A sum of squares for a Heisenberg magnet on a graph of six sites and eight bonds

Site i has spin sᵢ and spin vector Sᵢ (ħ = 1). Enclose the lowest eigenvalue E₀ of
  H = 3S₁·S₂ + 2S₁·S₃ + 2S₂·S₄ + 2S₃·S₅ + 2S₃·S₆ + 2S₄·S₅ + 2S₄·S₆ + 2S₅·S₆, with all spins 1/2

The aim is to write the energy as a constant plus squares A†A, whose means cannot be negative. Write [i j] for 4Sᵢ·Sⱼ. For spins ½, [i j]² = 3 − 2[i j] and [i j][j k] + [j k][i j] = 2[i k]. H is unchanged by the site permutations (5 6) and (1 2)(3 4). Average the ground state over the group that these generate, and write ≃ between operators that then have equal means. Let K = 4H ≃ 3[1 2] + 4[1 3] + 8[3 5] + 2[5 6], and take
  A₁ = 10 + [1 3] − [2 6] + 2[3 4] + 3[3 5] + 3[3 6]
    A₁² = 172 + 18[1 3] − 22[2 6] + 32[3 4] + 42[3 5] + 42[3 6] − 2[1 3][2 6] + 4[1 4] + 6[1 5] + 6[1 6] − 4[2 6][3 4] − 6[2 6][3 5] − 6[2 3] + 12[4 5] + 12[4 6] + 18[5 6] ≃ 172 + 18[1 3] − 10[1 5] + 32[3 4] + 108[3 5] − 2[1 3][2 5] − 2[1 4] − 4[1 5][3 4] − 6[1 5][4 6] + 18[5 6]
  A₂ = 9 + 3[1 2] + 2[1 3] + [2 3] + [2 4]
    A₂² = 126 + 40[1 2] + 34[1 3] + 28[2 3] + 16[2 4] + 6[1 4] + 4[1 3][2 4] + 2[3 4] ≃ 126 + 40[1 2] + 50[1 3] + 34[1 4] + 4[1 3][2 4] + 2[3 4]
  A₃ = 2 − 2[1 3] − 5[2 3] + 2[2 4] − [2 6] − 4[3 4]
    A₃² = 154 − 16[1 3] − 86[2 3] + 40[2 4] − 6[2 6] − 68[3 4] + 20[1 2] − 8[1 3][2 4] + 4[1 3][2 6] + 16[1 4] + 10[3 6] − 4[4 6] + 8[2 6][3 4] ≃ 154 + 24[1 3] − 70[1 4] − 6[1 5] − 68[3 4] + 20[1 2] − 8[1 3][2 4] + 4[1 3][2 5] + 6[3 5] + 8[1 5][3 4]
  A₄ = 6 + [2 5] + 2[3 5] + 2[3 6] + 2[5 6]
    A₄² = 75 + 10[2 5] + 24[3 5] + 24[3 6] + 24[5 6] + 4[2 3] + 4[2 5][3 6] + 4[2 6] ≃ 75 + 14[1 5] + 48[3 5] + 24[5 6] + 4[1 4] + 4[1 5][4 6]
Let W = 2A₁² + 2A₂² + A₃² + 2A₄², and compare it with the energy term by term:
operator | coefficient in W | in 40K
[1 2] | 2·40 + 20 = 100 | 120
[1 3] | 2·18 + 2·50 + 24 = 160 | 160
[3 5] | 2·108 + 6 + 2·48 = 318 | 320
[5 6] | 2·18 + 2·24 = 84 | 80
[1 5] | 2·(−10) − 6 + 2·14 = 2 | 0
[3 4] | 2·32 + 2·2 − 68 = 0 | 0
[1 3][2 5] | 2·(−2) + 4 = 0 | 0
[1 4] | 2·(−2) + 2·34 − 70 + 2·4 = 2 | 0
[1 5][3 4] | 2·(−4) + 8 = 0 | 0
[1 5][4 6] | 2·(−6) + 2·4 = −4 | 0
[1 3][2 4] | 2·4 − 8 = 0 | 0
1 | 2·172 + 2·126 + 154 + 2·75 = 900 | 0
So 40K ≃ W − 900 + 20[1 2] + 2[3 5] − 4[5 6] − 2[1 5] − 2[1 4] + 4[1 5][4 6]. As ⟨W⟩ ≥ 0 and each bracket is −3 or 1, 4E₀ ≥ (−900 − 60 − 6 − 4 − 2 − 2 − 12)/40 = −24.65.

For an upper bound, take 4a + 3b − c, where a = (1,2)(3,5)(4,6), b = (1,2)(3,6)(4,5), c = (1,5)(2,6)(3,4) are products of singlets (↑↓ − ↓↑)/√2. Between two of them, Sᵢ·Sⱼ is −3/4 or 3/4 times the overlap if their bonds link i to j in an odd or even number of steps, and otherwise 0. So
  ⟨a|H|a⟩ = (3/4)(−3 − 2 − 2) = −21/4
  ⟨a|b⟩ = 1/2, ⟨a|H|b⟩ = (3/8)(−3 − 2 − 2 − 2 − 2 + 2) = −27/8
  ⟨a|c⟩ = 1/4, ⟨a|H|c⟩ = (3/16)(−3 + 2 + 2 − 2 + 2 + 2 − 2 − 2) = −3/16
  ⟨b|H|b⟩ = (3/4)(−3 − 2 − 2) = −21/4
  ⟨b|c⟩ = −1/4, ⟨b|H|c⟩ = (−3/16)(−3 − 2 − 2 + 2 − 2 − 2 + 2 − 2) = 27/16
  ⟨c|H|c⟩ = (3/4)(0) = 0
and ⟨H⟩ = [16·(−21/4) + 24·(−27/8) − 8·(−3/16) + 9·(−21/4) − 6·(27/16)]/[16 + 24·(1/2) − 8·(1/4) + 9 − 6·(−1/4) + 1] = −5.89.

Hence −6.1625 ≤ E₀ ≤ −5.89, a gap of 4.6% of the trial energy's depth below the spectrum's mean (at 0). Numerically (uncertified) E₀ ≈ −5.8901, so the lower bound has over 99% of the slack.